Pairing of 5 active neutrons in orbits of a spherical Nilsson potential: quasi-spin bounds

Above a frozen core, the model keeps six levels (2s1/2, 1d3/2, 0h11/2, 1f7/2, 0h9/2, 2p3/2) at ε = 0, 0.4, 1.5, 5.5, 6.8, 8.1 MeV, with room for 1, 2, 6, 4, 5, 2 time-reversed pairs. Of the 5 neutrons, one in 0h9/2 stays unpaired (seniority 1), and its fixed energy 6.8 is left out. With p_j pairs in level j, and S₊ = Σ S_j₊ creating a pair in any state,
H = 0.8 p₂ + 3 p₃ + 11 p₄ + 13.6 p₅ + 16.2 p₆ − G S₊S₋, G = 1 MeV.
Bound the lowest energy E in this sector.

Bounds are rounded outwards (lower ones down, upper ones up), and the terms that go into them to the safe side. Gaps come from the printed numbers, unless stated otherwise.

Blocking leaves Ω = 1, 2, 6, 4, 4, 2 places for 2 pairs. The levels are quasi-spins 1/2, 1, 3, 2, 2, 1, with S_j₊S_j₋ = p_j(Ω_j − p_j + 1). The Fermi sea p = (1, 1, 0, 0, 0, 0) gives E ≤ 0.8 − 1·(1·1 + 1·2) = −2.2. The total quasi-spin is ≤ 19/2, so its Casimir gives S₊S₋ ≤ 2·18 = 36 and E ≥ 0.8 − 1·36 = −35.2. The state φ that attains 36 fills each level to 2/19, and has energy (2/19)·150.4 − 36 ≤ −20.16.

Schur complement. The state φ draws 2 of 19 places without replacement, so its energy variance is (2·17/18)·[1804/19 − (150.4/19)²] ≤ 60.988. Orthogonal to φ the quasi-spin is ≤ 17/2, so S₊S₋ ≤ 1·17 and H ≥ 0.8 − 1·17 = −16.2. With φ's energy rounded down, the lower root of (−20.169 − E)(−16.2 − E) = 60.988 gives E ≥ −26.25.

Cauchy–Schwarz. With weights w = 0.0788, 0.1483, 0.3826, 0.1689, 0.1522, 0.0692 of sum 1, S₊S₋ ≤ Σ S_j₊S_j₋/w_j, so H ≥ Σ f_j(p_j) with convex f_j:
f₁ = −(1/0.0788) p(2 − p), increments −12.69
f₂ = 0.8 p − (1/0.1483) p(3 − p), increments −12.69, 0.80
f₃ = 3 p − (1/0.3826) p(7 − p), increments −12.68, −7.45, −2.23, 3.00, 8.23, 13.45
f₄ = 11 p − (1/0.1689) p(5 − p), increments −12.68, −0.84, 11.00, 22.84
f₅ = 13.6 p − (1/0.1522) p(5 − p), increments −12.68, 0.46, 13.60, 26.74
f₆ = 16.2 p − (1/0.0692) p(3 − p), increments −12.70, 16.20
The 2 smallest increments end at −12.69 (next: −12.69) and give p = (1, 0, 0, 0, 0, 1), so E ≥ −12.691 + 0 + 0 + 0 + 0 − 12.702 ≥ −25.40.

Two-level pieces. Write H as a sum of five pieces, each with one step of the spectrum and a share of G, so that E is at least the sum of their minima. With q pairs above level k, a piece is tridiagonal in q, for two quasi-spins that Perron–Frobenius makes maximal.
k | piece | quasi-spins | q | lowest ≥
1 | 0.8 q − 0.05 S₊S₋ | 1/2, 9 | 1 to 2 | −0.418
2 | 2.2 q − 0.19 S₊S₋ | 3/2, 8 | 0 to 2 | −3.620
3 | 8 q − 0.62 S₊S₋ | 9/2, 5 | 0 to 2 | −16.325
4 | 2.6 q − 0.13 S₊S₋ | 13/2, 3 | 0 to 2 | −3.790
5 | 2.6 q − 0.01 S₊S₋ | 17/2, 1 | 0 to 2 | −0.323
Piece 1 has diagonal (−0.15, −0.1) and off-diagonal −0.05·(√34). Shifted by 0.418, its pivots are 0.268, 0.00084 > 0.
Piece 2 has diagonal (−0.76, −1.41, −1.3) and off-diagonal −0.19·(8, √90). Shifted by 3.620, its pivots are 2.86, 1.40, 0.0029 > 0.
Piece 3 has diagonal (−9.92, −3.78, 4.84) and off-diagonal −0.62·(√160, √162). Shifted by 16.325, its pivots are 6.41, 2.94, 0.0018 > 0.
Summing all five, E ≥ −24.48.

Barta. No off-diagonal element of H is positive, so E is at least the least local energy Hψ/ψ of any ψ > 0. With the amplitude Π x_j^p_j on each placement of the 2 pairs, Hψ/ψ = Σ 2ε_j p_j − G[2 + (Σ p_j/x_j)(Σ (Ω_j − p_j) x_j)]. For x = 1, 0.9409, 0.809, 0.5357, 0.4827, 0.4393, the five lowest of the 20 fillings p and the highest are
(0, 0, 0, 0, 2, 0): 27.2 − 1·(2 + 4.143361·11.7226) ≥ −23.371
(0, 2, 0, 0, 0, 0): 1.6 − 1·(2 + 2.12563·10.8062) ≥ −23.370
(0, 0, 0, 2, 0, 0): 22 − 1·(2 + 3.73344·11.6166) ≥ −23.370
(1, 1, 0, 0, 0, 0): 0.8 − 1·(2 + 2.06282·10.7471) ≥ −23.370
(0, 0, 2, 0, 0, 0): 6 − 1·(2 + 2.47219·11.07) ≥ −23.368
(1, 0, 0, 0, 0, 1): 16.2 − 1·(2 + 3.27635·11.2487) ≥ −22.655
So E ≥ −23.371.

The projected BCS state (S₁₊ + 0.94 S₂₊ + 0.81 S₃₊ + 0.54 S₄₊ + 0.48 S₅₊ + 0.44 S₆₊)²|blocked⟩/2! has a squared norm of about 39.2, the t² coefficient of (1 + t) (1 + 0.8836 t)² (1 + 0.6561 t)⁶ (1 + 0.2916 t)⁴ (1 + 0.2304 t)⁴ (1 + 0.1936 t)². It has ⟨p⟩ ≈ 0.208, 0.374, 0.855, 0.264, 0.210, 0.0887 and, from unrounded values, Σ 2ε_j⟨p_j⟩ ≤ 10.06424 and ⟨S₊S₋⟩ ≥ 33.28407, so E ≤ 10.06424 − 1·33.28407 ≤ −23.2198. Barta's least and greatest local energies Hψ/ψ for a converged ψ > 0 (20 components, 20 ms) give −23.2213 ≤ E ≤ −23.2212, with ⟨p⟩ ≈ 0.208, 0.375, 0.861, 0.259, 0.210, 0.0869. That upper bound is a gain of 21.0212 MeV on the sea, of which this projected state misses 0.0067%.

The column G = 1 gives the gap from each lower bound above to −23.2212, as a share of that gain. The other two use their own gains, and retuned, unrounded bounds.
method | G = 0.25 | G = 1 | G = 4 | time
Casimir | 400% | 57% | 12% | <1 ms
Schur | 367% | 14% | 0.16% | <1 ms
Cauchy–Schwarz | 46% | 10% | 6.8% | 80 ms
two-level pieces | 90% | 6.0% | 0.34% | 0.1 s
Barta | 13% | 0.71% | 0.039% | 20 ms